Certified bond orders and spin densities of the anion of 1,2-dihydro-1,2-azaborine in the Hubbard model

The neutral parent is C₄H₆BN, with the SMILES B1C=CC=CN1. Its six heavy atoms, numbered in that order, have one π orbital each, and the six bonds are 1–2–3–4–5–6 and 1–6. The Hamiltonian is H = −t Σ hᵢⱼ + Σ εᵢnᵢ + U Σ nᵢ↑nᵢ↓, where hᵢⱼ = Σσ (c†ᵢσ cⱼσ + h.c.) hops along a bond. Here t = 1 and U = 1.5, so energies are in units of t. The site energy εᵢ is 1.75 on boron 1, −2.25 on nitrogen 6, and 0 elsewhere.

Consider the lowest state of this finite lattice model with seven π electrons and total spin S = Sᶻ = 1/2, or the equal mixture if there are several. We bound its expectation values of 12 local operators X, such as h₄₅, Sᶻ₅, n₁↑n₁↓ and S₄·S₅. A bond's order is ⟨hᵢⱼ⟩/2.

Bounds are rounded outwards (lower ones down, upper ones up). Ratios and percentages come from the printed numbers.

The Hückel levels are −2.896, −1.524, −0.726, 0.672, 1.470 and 2.504, so seven free electrons leave an open shell, with one in the orbital at 0.672. Atom by atom, the frontier orbital is (0.19, 0.48, −0.52, −0.13, 0.61, −0.27) at 0.672. A Lanczos vector of spin 1/2 over 300 determinants shows that the lowest doublet has ⟨H⟩ ≤ −6.3999, against −6.2705 for the best determinant found, a correlation energy of 0.1294. So that doublet's ⟨X⟩ lies between the least and greatest values over all moments that obey its ceiling on ⟨H⟩, make ⟨A†B⟩ a positive semidefinite matrix, and have ⟨A†Z⟩ = 0 for Z = Σnᵢ − 7 and the total Sᶻ − 1/2 and S⁺. A and B run over 1, cᵢσ, nᵢ, nᵢ↑nᵢ↓, cᵢ↑cᵢ↓ and the spins Sᵢ and the families below, together with adjoints, spin-rotated images and i ↔ j.

level | added | moments | ⟨H⟩ ≥ | room under the ceiling | room/correlation energy | seconds for all X
1 | nᵢ↓cᵢ↑ on the 6 atoms | 303 | −6.5114 | 0.1115 | 86% | 1.7
2 | Sᶻᵢcⱼ↑ + S⁻ᵢcⱼ↓ on the 6 bonds | 621 | −6.4395 | 0.0396 | 31% | 6.5
3 | Sᶻᵢcₖ↑ + S⁻ᵢcₖ↓ on the 6 pairs i, k two bonds apart; c†ᵢσ cⱼσ′ and cᵢσ cⱼσ′ on the 6 bonds | 1491 | −6.4217 | 0.0218 | 17% | 61
4 | stationarity conditions, ⟨[H, A†B]⟩ = 0, true of any eigenstate, for A and B of the form cᵢ↑ or nᵢ↓cᵢ↑ | 1557 | −6.4210 | 0.0211 | 16% | 77

Each end of each interval on ⟨X⟩ has its own verified certificate.

X | free electrons | level 1 | level 2 | level 3 | level 4 | trial state
h₁₂ | 1.091 | [0.85, 1.60] | [1.04, 1.49] | [1.113, 1.445] | [1.235, 1.330] | 1.296
h₁₆ | 0.751 | [0.43, 1.23] | [0.59, 1.07] | [0.652, 1.008] | [0.793, 0.870] | 0.829
h₂₃ | 1.044 | [0.61, 1.35] | [0.75, 1.20] | [0.813, 1.136] | [0.916, 1.023] | 0.970
h₄₅ | 1.400 | [0.81, 1.67] | [1.03, 1.57] | [1.113, 1.515] | [1.236, 1.403] | 1.334
h₅₆ | 0.486 | [0.24, 0.93] | [0.36, 0.77] | [0.419, 0.710] | [0.527, 0.597] | 0.558
h₄₅ − h₅₆ | 0.914 | [0.10, 1.27] | [0.40, 1.09] | [0.503, 1.010] | [0.669, 0.845] | 0.776
Sᶻ₄ | 0.009 | [−0.18, 0.18] | [−0.14, 0.09] | [−0.084, 0.025] | [−0.053, −0.008] | −0.038
Sᶻ₅ | 0.185 | [−0.03, 0.36] | [0.07, 0.31] | [0.119, 0.281] | [0.167, 0.237] | 0.208
n₁↑n₁↓ | 0.024 | [0.000, 0.117] | [0.010, 0.076] | [0.0159, 0.0642] | [0.0292, 0.0473] | 0.0376
n₆↑n₆↓ | 0.846 | [0.61, 0.92] | [0.695, 0.869] | [0.722, 0.851] | [0.775, 0.807] | 0.794
S₄·S₅ | −0.181 | [−0.54, 0.54] | [−0.37, −0.13] | [−0.332, −0.162] | [−0.288, −0.205] | −0.247
S₅·S₆ | −0.012 | [−0.33, 0.33] | [−0.070, 0.023] | [−0.046, 0.011] | [−0.036, 0.004] | −0.013

Level 1 proves that bond 4–5 has a higher order than 5–6. Level 4 proves that the interaction raises ⟨n₁↑n₁↓⟩, that the interaction lowers ⟨S₄·S₅⟩ and that the spin density on atom 4 is negative. Subtracting level 4's intervals of h₄₅ and h₅₆ would give [0.639, 0.876], 1.35 times as wide as bounding the difference itself. Stationarity narrows the intervals by 30% for S₅·S₆ up to 78% for h₁₆.

A worse trial state raises the ceiling. At level 3 the interval for h₅₆ then grows like this:

ceiling raised by | room | interval | width/√room
0 | 0.0218 | [0.419, 0.710] | 2.0
0.02 | 0.0418 | [0.362, 0.766] | 2.0
0.07 | 0.0918 | [0.262, 0.865] | 2.0
0.3 | 0.3218 | [−0.012, 1.138] | 2.0

From the first row to the third, the width goes as the room to the power 0.51, near the ½ expected if the least energy at fixed ⟨X⟩ is quadratic in ⟨X⟩.